Random springs in a harmonic kagome bilayer: the zero-point energy

Atoms of mass 1 on the infinite kagome bilayer (one layer directly above the other) have one displacement x each. A site has 4 in-plane bonds and 1 interlayer bond. A bond costs ½K(x_i − x_j)², with K = 1 (in-plane) and 1 (interlayer). Independently, with probability 1/5, each interlayer bond has its stiffness multiplied by 1/9.
Bound the quantum ground-state energy per atom, e, with ħ = 1.

Bounds and ranges, including those in percent, are rounded outwards (lower ends down, upper ends up). Gaps and other percentages come from the printed bounds.

Let ξ = 1 or 1/9 be the factor on an interlayer bond's stiffness, so that ξ_k = ⟨ξᵏ⟩ = 37/45, 65/81, 2917/3645, 5249/6561. With D the force-constant matrix in mass-weighted coordinates, e = ½ tr √D per atom. This is 1.079111 to 1.079129 if every ξ = 1, and 0.970350 to 0.970364 if every ξ = 1/9. It is jointly concave in the ξ's and, as a trace norm, jointly convex in their square roots. By Jensen's inequality, the uniform crystal with ξ = 37/45 gives e ≤ 1.05955, and that with ξ = 169/225 = ⟨√ξ⟩² gives e ≥ 1.05146. Raising one ξ lowers D^(−1/2), and with it the slope of e in any other, so e is also concave in the probability. Two pure domains thus give e ≥ 4/5 × 1.079111 + 1/5 × 0.970350 ≥ 1.05735.

At most μ₀ = 1 mode per atom can have ω > 0. The moments μ_k = tr Dᵏ per atom are sums over closed walks on the springs. Staying on one has the weight K(1/m_i + 1/m_j), and stepping to another at the same atom ±K/m. Using one interlayer bond j times brings a factor ξ_j:
μ₁ = 4 + ξ₁ = 217/45
μ₂ = 20 + 8ξ₁ + 2ξ₂ = 11414/405
μ₃ = 108 + 60ξ₁ + 24ξ₂ + 4ξ₃ = 655348/3645
μ₄ = 604 + 432ξ₁ + 224ξ₂ + 16ξ₁² + 64ξ₃ + 8ξ₄ ≈ 1207.388

Now 2e sums ω over the modes, and μ_k sums ω²ᵏ. By Hölder's inequality, e ≤ ½√(μ₀μ₁) ≤ 1.0980 and e ≥ ½√(μ₁³/μ₂) ≥ 0.9973. Polynomials that are nonnegative for ω ≥ 0 and have no odd power beyond ω, summed over the modes, do better:
(ω − 1.5)²(ω − 2.5)²(ω² + 8ω + 19.75) = ω⁶ − 20.75ω⁴ + 238.1875ω² − 480ω + 277.734375 ≥ 0, so 960e ≤ 277.734375μ₀ + 238.1875μ₁ − 20.75μ₂ + μ₃, or e ≤ 1.0639.
ω(ω − 2)²(ω − 2.5)²(404ω³ + 3636ω² + 11821ω + 14580) = 404ω⁸ − 8682ω⁶ + 72845.25ω⁴ − 360575ω² + 364500ω ≥ 0, so 729000e ≥ 360575μ₁ − 72845.25μ₂ + 8682μ₃ − 404μ₄, or e ≥ 1.0411.

Such polynomials with n double roots need the moments up to μ_2n, and the best roots are Gauss nodes. The moments are exact, from an expansion in the fluctuations of ξ with the listed number of terms.
n | μ_2n/μ_(2n−1) | terms | e ≥ | e ≤ | gap/upper bound | seconds from n − 1 to n
2 | 6.72 | 36 | 1.0435 | 1.0637 | 1.9% | 0.002
3 | 7.13 | 130 | 1.0531 | 1.0598 | 0.63% | 0.002
4 | 7.39 | 418 | 1.05569 | 1.05868 | 0.28% | 0.003
5 | 7.56 | 1258 | 1.05659 | 1.05826 | 0.16% | 0.007
6 | 7.68 | 3668 | 1.05711 | 1.05810 | 0.094% | 0.01
8 | 7.80 | 29406 | 1.05752 | 1.05796 | 0.042% | 0.1
10 | 7.86 | 225990 | 1.057677 | 1.057906 | 0.022% | 1
12 | 7.90 | 1693918 | 1.057748 | 1.057885 | 0.013% | 11
In all, 1.057748 ≤ e ≤ 1.057885.

The random mixture lies 0.03% to 0.05% above two pure domains. At other probabilities, with n = 11:
probability | μ₁ | μ₂ | e ≥ | e ≤ | excess over domains
0.1 | 221/45 | 11782/405 | 1.068379 | 1.068552 | 0.01% to 0.03%
0.25 | 43/9 | 2246/81 | 1.052370 | 1.052545 | 0.04% to 0.06%
0.5 | 41/9 | 2062/81 | 1.025426 | 1.025604 | 0.06% to 0.09%
0.75 | 13/3 | 626/27 | 0.998087 | 0.998264 | 0.05% to 0.08%
0.9 | 4.2 | 982/45 | 0.981444 | 0.981621 | 0.02% to 0.05%